Two qubits with XX coupling, and two modes with longitudinal and transverse coupling

With Pauli matrices X, Y, Z and untruncated oscillators a and b, in units of a's quantum,
H = 0.25(Z₁ + Z₂) − 0.5X₁X₂ + a†a + 2b†b + 0.6Z₂(a + a†) + 0.6(X₁ + X₂)(b + b†).
Bound the ground energy E from below, by sums of squares and by constraints on the ground state's moments.

Bounds are rounded outwards (lower ones down, upper ones up). Gaps and percentages come from the printed numbers, unless stated otherwise.

H is real and commutes with Z₁Z₂(−1)^(b†b). A Ritz state with up to 8 quanta gives E ≤ −1.48536973, which is S ≈ 0.778 below the uncoupled level at −0.707. Dropping the squares A†A with A = 0.6Z₂ + a and 2A†A with A = 0.3(X₁ + X₂) + b leaves −0.72 + 0.25(Z₁ + Z₂) − 0.86X₁X₂, so E ≥ −1.7148, a gap of 0.29 S.

Any other squares A†A may be dropped too, if what remains acts on the qubits alone. Letting A combine a, a†, b, b† and qubit operators of the same symmetry gives −1.5379, closing 77% of that gap. Further terms in A, the best pair first, with the runners-up in brackets:
iY₂b and iY₂b†: −1.5106, 89% closed (in their place, the pair with iY₂a would reach about −1.5106 and that with X₂b −1.5193).
X₁Z₂b and X₁Z₂b†: −1.4989, 94% closed (in their place, the pair with Z₁X₂b would reach about −1.5015 and that with X₂b −1.5024).
Z₁a and Z₁a†: −1.4934, 96% closed (in their place, the pair with Z₂a would reach about −1.4948 and that with X₁X₂a −1.4954).
X₁X₂a and X₁X₂a†: −1.4896, 98% closed (in their place, the pair with Z₂a would reach about −1.4916 and that with iX₁Y₂a −1.4920).
X₂b and X₂b†: −1.4882, 99% closed (in their place, the pair with X₁b would reach about −1.4883 and that with iY₁b −1.4887).

Pruned and rounded, such a certificate is H = R + Σ Qᵢⱼvᵢ†vⱼ, with Q positive semidefinite and given by its lower triangle:
v = (Z₂, X₁X₂, iX₁Y₂, iY₁X₂, Y₁Y₂, a, a†, iY₂b, iY₂b†),
Q = [0.662; 0.094, 0.049; −0.201, −0.116, 0.567; −0.049, −0.019, 0.013, 0.026; −0.077, −0.037, 0.111, 0.004, 0.035; 0.456, −0.043, −0.083, −0.016, 0.035, 0.95; 0.144, 0.043, −0.083, −0.016, −0.035, 0, 0.05; 0.536, −0.001, 0.599, −0.019, 0.008, 0.003, 0.122, 1.97; 0.064, 0.001, 0.001, −0.019, 0.008, 0.122, 0.003, 0, 0.029].
v = (b),
Q = [0.001].
Expanding reproduces H's terms with oscillators, for example:
Z₂a: 0.456 + 0.144 = 0.6
X₁b: 0.599 + 0.001 = 0.6
X₂b: 0.536 + 0.064 = 0.6
a†a: 0.95 + 0.05 = 1
b†b: 1.97 + 0.029 + 0.001 = 2
iY₁b: 0.008 − 0.008 = 0
X₁X₂a: −0.043 + 0.043 = 0
iX₁Y₂a: 0.083 − 0.083 = 0
iY₁X₂a: 0.016 − 0.016 = 0
Y₁Y₂a: 0.035 − 0.035 = 0
What remains is R = −1.418 − 0.01(Z₁ − Z₂) − 0.098(X₁X₂ + Y₁Y₂) − 0.1Z₁Z₂, whose lowest eigenvalue gives E ≥ −1.518. This short version closes 86% of the first gap.

Allowing every A that is linear in the oscillators is the same as minimizing ⟨H⟩ over moments of degree 2 with all ⟨A†A⟩ ≥ 0, and gives −1.48625. An eigenstate also has ⟨[H, O]⟩ = 0, which that optimum violates. Of the most violated cases, these four gain most, with shares from unrounded bounds:
[H, X₁X₂a] = 0.6iX₁Y₂ − X₁X₂a + 0.5i(X₁Y₂a + Y₁X₂a) + 1.2i(X₁Y₂a² + X₁Y₂a†a) has the mean −0.0048. Imposed alone, it closes 1.1% of what is left.
[H, X₂b] = −0.6 − 0.6X₁X₂ − 2X₂b + 0.5iY₂b + 1.2i(Y₂ab + Y₂a†b) has the mean 0.0044. Imposed alone, it closes under 1% of what is left.
[H, X₁b] = −0.6 − 0.6X₁X₂ − 2X₁b + 0.5iY₁b has the mean 0.0035. Imposed alone, it closes under 1% of what is left.
[H, Z₂a] = −0.6 − Z₂a + iX₁Y₂a − 1.2i(Y₂ab + Y₂b†a) has the mean 0.0028. Imposed alone, it closes under 1% of what is left.
A ground state has ⟨O†[H, O]⟩ ≥ 0 as well, since O cannot lower its energy. The cases that limit the fourth moments are
O = a²: ⟨1.2Z₂a†²a + 2a†²a²⟩ ≤ 0.
O = ab: ⟨0.6(X₁a†b†a + X₂a†b†a + Z₂a†b†b) + 3a†b†ab⟩ ≤ 0.
O = b²: ⟨1.2(X₁b†²b + X₂b†²b) + 4b†²b²⟩ ≤ 0.

In the table O runs over the products whose commutator fits the degree, and ⟨Oᵢ†[H, Oⱼ]⟩ is a positive matrix.
constraints | moments | lower bound | gap/S | time
degree 2: squares | 65 | −1.48625 | 0.0011 | 20 ms
and [H, O] | 65 | −1.48576 | 5.0e-4 | 20 ms
and O†[H, O] | 65 | −1.48576 | 5.0e-4 | 30 ms
degree 4: squares alone | 291 | −1.48625 | 0.0011 | 0.3 s
and O†[H, O] for O = a², ab, b² | 291 | −1.485382 | 1.6e-5 | 0.2 s
and [H, O] | 291 | −1.4853753 | 7.2e-6 | 0.2 s
and O†[H, O] | 291 | −1.48536975 | 2.6e-8 | 0.8 s
Squares of degree 4 alone gain nothing, as their quartic terms cannot cancel. The solver's residuals are bounded with the ground state's ‖aᵏψ‖ ≤ 0.6ᵏ and ‖bᵏψ‖ ≤ 0.6ᵏ, which follow from taking those powers for O. Maximizing ⟨H⟩ under the last row's constraints gives E ≤ −1.4853691 with no trial state.

With ⟨H⟩ held below the Ritz bound, the sixth row encloses these moments of the equal mixture of ground states:
moment | first row's optimum (uncertified) | proved
⟨Z₁⟩ | −0.495 | [−0.4930, −0.4928]
⟨Z₂⟩ | −0.531 | [−0.5339, −0.5338]
⟨X₁X₂⟩ | 0.752 | [0.7530, 0.7531]
⟨Z₂a⟩ | −0.316 | [−0.3142, −0.3140]
⟨X₁b⟩ | −0.493 | [−0.4920, −0.4919]
⟨X₂b⟩ | −0.456 | [−0.4548, −0.4547]
⟨a²⟩ | 0.190 | [0.1884, 0.1885]
⟨a†a⟩ | 0.138 | [0.1364, 0.1365]
⟨b†b⟩ | 0.263 | [0.2621, 0.2622]